Sharing out the kinetic energy in HeH₃⁴⁺ as a piece of the body-centred cubic lattice

Nuclei 1–4, of charges 1, 1, 2, 1, are fixed at (0,1,0), (1,0,1), (2,1,0) and (3,2,1), in units of 2.5/√3. An electron in ℝ³, at distances r₁, …, r₄ from them, has H = −½Δ − 1/r₁ − 1/r₂ − 2/r₃ − 1/r₄ in atomic units. How well do fragments of fewer than 4 nuclei bound its ground energy E from below?

Bounds are rounded outwards (lower ones down, upper ones up). Gaps, and the percentages of them closed, come from the printed bounds.

The point group is C₁, and no two sites are equivalent. The distances are
site | to 1 | to 2 | to 3 | to 4
1 | 0 | 2.5 | 2.89 | 4.79
2 | 2.5 | 0 | 2.5 | 4.08
3 | 2.89 | 2.5 | 0 | 2.5
4 | 4.79 | 4.08 | 2.5 | 0

If H is an average of Hamiltonians with charges on fewer sites, E is at least the average of their ground energies, since H's ground state is a trial state for each of these fragments. Single atoms do best with charge 5 each and the weights 1/5, 1/5, 2/5 and 1/5, which gives E ≥ −12.5. For more sites, a search with linear programs picks weights, and charges in steps of 0.5. Pairs are certified in spheroidal coordinates, larger fragments by Birman–Schwinger.

With nearest-neighbour pairs:
−½Δ − 3/r₁ − 2/r₂ (sites 2.5 apart) ≥ −5.304, weight 1/3
−½Δ − 2/r₂ − 3/r₃ (sites 2.5 apart) ≥ −5.304, weight 1/6
−½Δ − 3/r₃ − 2/r₄ (sites 2.5 apart) ≥ −5.304, weight 1/2
The charges add up: (1/3)(3) = 1 on {1}; (1/3)(2) + (1/6)(2) = 1 on {2}; (1/6)(3) + (1/2)(3) = 2 on {3}; (1/2)(2) = 1 on {4}. So E ≥ −(1/3)(5.304) − (1/6)(5.304) − (1/2)(5.304) ≥ −5.304.

With all pairs:
−½Δ − 2.5/r₁ − 2.5/r₃ (sites 2.89 apart) ≥ −4.021, weight 2/5
−½Δ − 2.5/r₂ − 2.5/r₃ (sites 2.5 apart) ≥ −4.188, weight 1/5
−½Δ − 2.5/r₂ − 2.5/r₄ (sites 4.08 apart) ≥ −3.741, weight 1/5
−½Δ − 2.5/r₃ − 2.5/r₄ (sites 2.5 apart) ≥ −4.188, weight 1/5
The charges add up: (2/5)(2.5) = 1 on {1}; (1/5)(2.5) + (1/5)(2.5) = 1 on {2}; (2/5)(2.5) + (1/5)(2.5) + (1/5)(2.5) = 2 on {3}; (1/5)(2.5) + (1/5)(2.5) = 1 on {4}. So E ≥ −(2/5)(4.021) − (1/5)(4.188) − (1/5)(3.741) − (1/5)(4.188) ≥ −4.032.

With triples:
−½Δ − 1.5/r₁ − 1/r₂ − 2/r₃ (sites 2.5, 2.89, 2.5 apart) ≥ −2.953, weight 1/4
−½Δ − 1.5/r₁ − 1.5/r₂ − 2/r₃ ≥ −3.170, weight 1/12
−½Δ − 2/r₁ − 2/r₃ − 1.5/r₄ (sites 2.89, 4.79, 2.5 apart) ≥ −3.327, weight 1/4
−½Δ − 1.5/r₂ − 2/r₃ − 1.5/r₄ (sites 2.5, 4.08, 2.5 apart) ≥ −3.224, weight 5/12
The charges add up: (1/4)(1.5) + (1/12)(1.5) + (1/4)(2) = 1 on {1}; (1/4)(1) + (1/12)(1.5) + (5/12)(1.5) = 1 on {2}; (1/4)(2) + (1/12)(2) + (1/4)(2) + (5/12)(2) = 2 on {3}; (1/4)(1.5) + (5/12)(1.5) = 1 on {4}. So E ≥ −(1/4)(2.953) − (1/12)(3.170) − (1/4)(3.327) − (5/12)(3.224) ≥ −3.178.

All 4 nuclei together, with 9 Sturmian shells each, give −3.196 ≤ E ≤ −3.096 in 2.5 s. Gaps are measured from −3.096.
fragments | site sets tried | lower | gap/(−E) | previous gap closed | added time
atoms | 4 | −12.5 | 304% | – | –
nearest-neighbour pairs | 3 | −5.304 | 71% | 77% | 0.1 s
all pairs | 6 | −4.032 | 30% | 58% | 0.1 s
triples | 4 | −3.178 | 2.6% | 91% | 19 s
About 16% of the last gap is slack in the fragments' own floors, judging by uncertified energies.

By weight, the chosen pairs are 2.97 apart, against 3.21 over all 6 pairs. Searching again without one pair takes −4.032 to −5.111 for {1,3}, −5.093 for {2,3}, −5.093 for {3,4} and −4.047 for {2,4}. The pair bound lets each fragment choose its own state, with these uncertified moments:
state | ⟨−½Δ⟩ | ⟨1/r⟩ at 1 | ⟨1/r⟩ at 2 | ⟨1/r⟩ at 3 | ⟨1/r⟩ at 4
{1,3}, charges 2.5, 2.5 | 2.99 | 1.40 | – | 1.40 | –
{2,3}, charges 2.5, 2.5 | 2.90 | – | 1.42 | 1.42 | –
{2,4}, charges 2.5, 2.5 | 3.11 | – | 1.37 | – | 1.37
{3,4}, charges 2.5, 2.5 | 2.90 | – | – | 1.42 | 1.42
all 4 | 2.0 | 0.352 | 0.411 | 1.98 | 0.402
On average they pay 2.98 of kinetic energy for 7.01 of attraction, where the real state pays 2.0 for 5.1.

The nuclei repel by at least 3.146, so the −4.032 from all pairs, unlike the atoms' bound, puts this geometry above −2, the energy of He⁺ and 3 distant bare nuclei.